Which solvable potential comes closest to a three-quarter-power potential for bottomonium?

In the continuum in three dimensions, H = −0.2∇² + V(r), in GeV and GeV⁻¹, for two quarks of mass 5, with V(r) = −0.6/r^(3/4) + 0.3r^(3/4). With n radial nodes, bound the levels (n = 0, ℓ = 1), (n = 1, ℓ = 0), (n = 0, ℓ = 2) and (n = 1, ℓ = 1) by pointwise comparison with solvable potentials. Errors, in brackets, are relative to the kinetic energy.

Bounds are rounded outwards (lower ones down, upper ones up). Errors and the gap come from the printed numbers.

Let U be V plus the centrifugal term. If U − W ≥ c everywhere, min–max puts each level above c plus W's level, and U − W ≤ c puts it below. Each c is proved in interval arithmetic, for rounded parameters. Only some of the forms tried are listed. On each side the last is the best, leaving aside any that barely improves on a simpler one. Errors are measured from the middle of the node count's interval.

For n = 0, ℓ = 1, U = −0.6/r^(3/4) + 0.3r^(3/4) + 0.4/r², and a validated node count gives 0.38240 < E < 0.38241, with a kinetic energy near 0.334.
- The Coulomb form, W = 0.2[s(s − 1)/r² − b/r], has the level 0.2[−b²/(2n + 2s)²]. With s = 2 and b = 5.06: W = 0.4/r² − 1.012/r and U − W ≥ 0.6375, tightest at r ≈ 1.6. Adding 0.2[−(5.06/4)²] ≈ −0.3200 gives E ≥ 0.317 (20%).
- The Pöschl–Teller form, W = 0.2[α²s(s − 1)/sinh²(αr) − α²b(b + 1) sech²(αr)], has the level 0.2[−α²(b − s − 2n)²] if b > s + 2n. With α = 0.44, s = 1.63 and b = 4.38: W = 0.039761568/sinh²(0.44r) − 0.912413568 sech²(0.44r) and U − W ≥ 0.6629, tightest at r ≈ 0.96 and 2.3. Adding 0.2[−(0.44·2.75)²] ≈ −0.2928 gives E ≥ 0.370 (3.7%).
- From below, the search found no gain from moving s away from 2 in the Coulomb form.
- The oscillator form, W = 0.2[s(s − 1)/r² + b²r²], has the level 0.2[b(4n + 2s + 1)]. With s = 2 and b = 0.65: W = 0.4/r² + 0.0845r² and U − W ≤ −0.1898, tightest at r ≈ 2.0. Adding 0.2[0.65·5] ≈ 0.6500 gives E ≤ 0.461 (24%).
- The trigonometric Rosen–Morse form, W = 0.2[s(s − 1)α²/sin²(αr) − bα cot(αr)], has the level 0.2[−b²/(2n + 2s)² + α²(n + s)²] inside a wall at π/α. With α = 0.5, s = 2.32 and b = 5.04: W = 0.15312/sin²(0.5r) − 0.504 cot(0.5r) and U − W ≤ 0.35646, tightest at r ≈ 0.99 and 2.4. Adding 0.2[1.16² − (5.04/4.64)²] ≈ 0.03315 gives E ≤ 0.3897 (2.2%).
- From above, the search found no gain from moving s away from 2 in the oscillator form.
The gap is 5.9%. This is how far the two best curves lie from U:
r | 0.67 | 1.1 | 1.8 | 2.6 | 3.5
probability inside r | 2% | 13% | 51% | 86% | 98%
Pöschl–Teller, below | 0.0331 | 0.0023 | 0.0045 | 0.0027 | 0.0482
trigonometric Rosen–Morse, above | 0.0223 | 0.0007 | 0.0025 | 0.0011 | 0.0401

For n = 1, ℓ = 0, U = −0.6/r^(3/4) + 0.3r^(3/4), and a validated node count gives 0.5038 < E < 0.5039, with a kinetic energy near 0.365.
- Coulomb, with s = 1 and b = 5.02: W = −1.004/r and U − W ≥ 0.6324, tightest at r ≈ 1.6. Adding 0.2[−(5.02/4)²] ≈ −0.3150 gives E ≥ 0.317 (51%).
- Pöschl–Teller, with α = 0.63, s = 0.71 and b = 3.89: W = −0.016344342/sinh²(0.63r) − 1.509974298 sech²(0.63r) and U − W ≥ 0.5351, tightest at r ≈ 0.26 and 2.5. Adding 0.2[−(0.63·1.18)²] ≈ −0.1105 gives E ≥ 0.424 (22%).
- Oscillator, with s = 1 and b = 0.486: W = 0.0472392r² and U − W ≤ 0.0027, tightest at r ≈ 2.7. Adding 0.2[0.486·7] ≈ 0.6804 gives E ≤ 0.684 (49%).
- Trigonometric Rosen–Morse, with α = 0.57, s = 1.26 and b = 3.66: W = 0.021287448/sin²(0.57r) − 0.41724 cot(0.57r) and U − W ≤ 0.3409, tightest at r ≈ 0.37 and 2.9. Adding 0.2[1.2882² − (3.66/4.52)²] ≈ 0.2008 gives E ≤ 0.542 (10%).

For n = 0, ℓ = 2, U = −0.6/r^(3/4) + 0.3r^(3/4) + 1.2/r², and a validated node count gives 0.63239 < E < 0.63240, with a kinetic energy near 0.345.
- Coulomb, with s = 3 and b = 7.73: W = 1.2/r² − 1.546/r and U − W ≥ 0.9111, tightest at r ≈ 2.3. Adding 0.2[−(7.73/6)²] ≈ −0.3320 gives E ≥ 0.579 (15%).
- Pöschl–Teller, with α = 0.27, s = 2.53 and b = 7.97: W = 0.056437722/sinh²(0.27r) − 1.042337322 sech²(0.27r) and U − W ≥ 1.05883, tightest at r ≈ 1.6 and 3.3. Adding 0.2[−(0.27·5.44)²] ≈ −0.43147 gives E ≥ 0.6273 (1.5%).
- Oscillator, with s = 3 and b = 0.494: W = 1.2/r² + 0.0488072r² and U − W ≤ −0.0085, tightest at r ≈ 2.6. Adding 0.2[0.494·7] ≈ 0.6916 gives E ≤ 0.684 (15%).
- Trigonometric Rosen–Morse, with α = 0.36, s = 3.55 and b = 7.87: W = 0.2346408/sin²(0.36r) − 0.56664 cot(0.36r) and U − W ≤ 0.55535, tightest at r ≈ 1.6 and 3.2. Adding 0.2[1.278² − (7.87/7.1)²] ≈ 0.08092 gives E ≤ 0.6363 (1.1%).

For n = 1, ℓ = 1, U = −0.6/r^(3/4) + 0.3r^(3/4) + 0.4/r², and a validated node count gives 0.7362 < E < 0.7363, with a kinetic energy near 0.373.
- Coulomb, with s = 2 and b = 7.73: W = 0.4/r² − 1.546/r and U − W ≥ 0.9111, tightest at r ≈ 2.3. Adding 0.2[−(7.73/6)²] ≈ −0.3320 gives E ≥ 0.579 (42%).
- Pöschl–Teller, with α = 0.31, s = 1.59 and b = 7.35: W = 0.018030282/sinh²(0.31r) − 1.17957945 sech²(0.31r) and U − W ≥ 0.9882, tightest at r ≈ 0.89 and 3.7. Adding 0.2[−(0.31·3.76)²] ≈ −0.2717 gives E ≥ 0.716 (5.4%).
- Oscillator, with s = 2 and b = 0.409: W = 0.4/r² + 0.0334562r² and U − W ≤ 0.1252, tightest at r ≈ 3.3. Adding 0.2[0.409·9] ≈ 0.7362 gives E ≤ 0.862 (34%).
- Trigonometric Rosen–Morse, with α = 0.39, s = 2.48 and b = 6.47: W = 0.111653568/sin²(0.39r) − 0.50466 cot(0.39r) and U − W ≤ 0.5562, tightest at r ≈ 0.94 and 3.8. Adding 0.2[1.3572² − (6.47/6.96)²] ≈ 0.1956 gives E ≤ 0.752 (4.2%).

By these comparisons, the step from (n = 0, ℓ = 1) up to (n = 1, ℓ = 0) is between 0.03 and 0.18, which proves their order.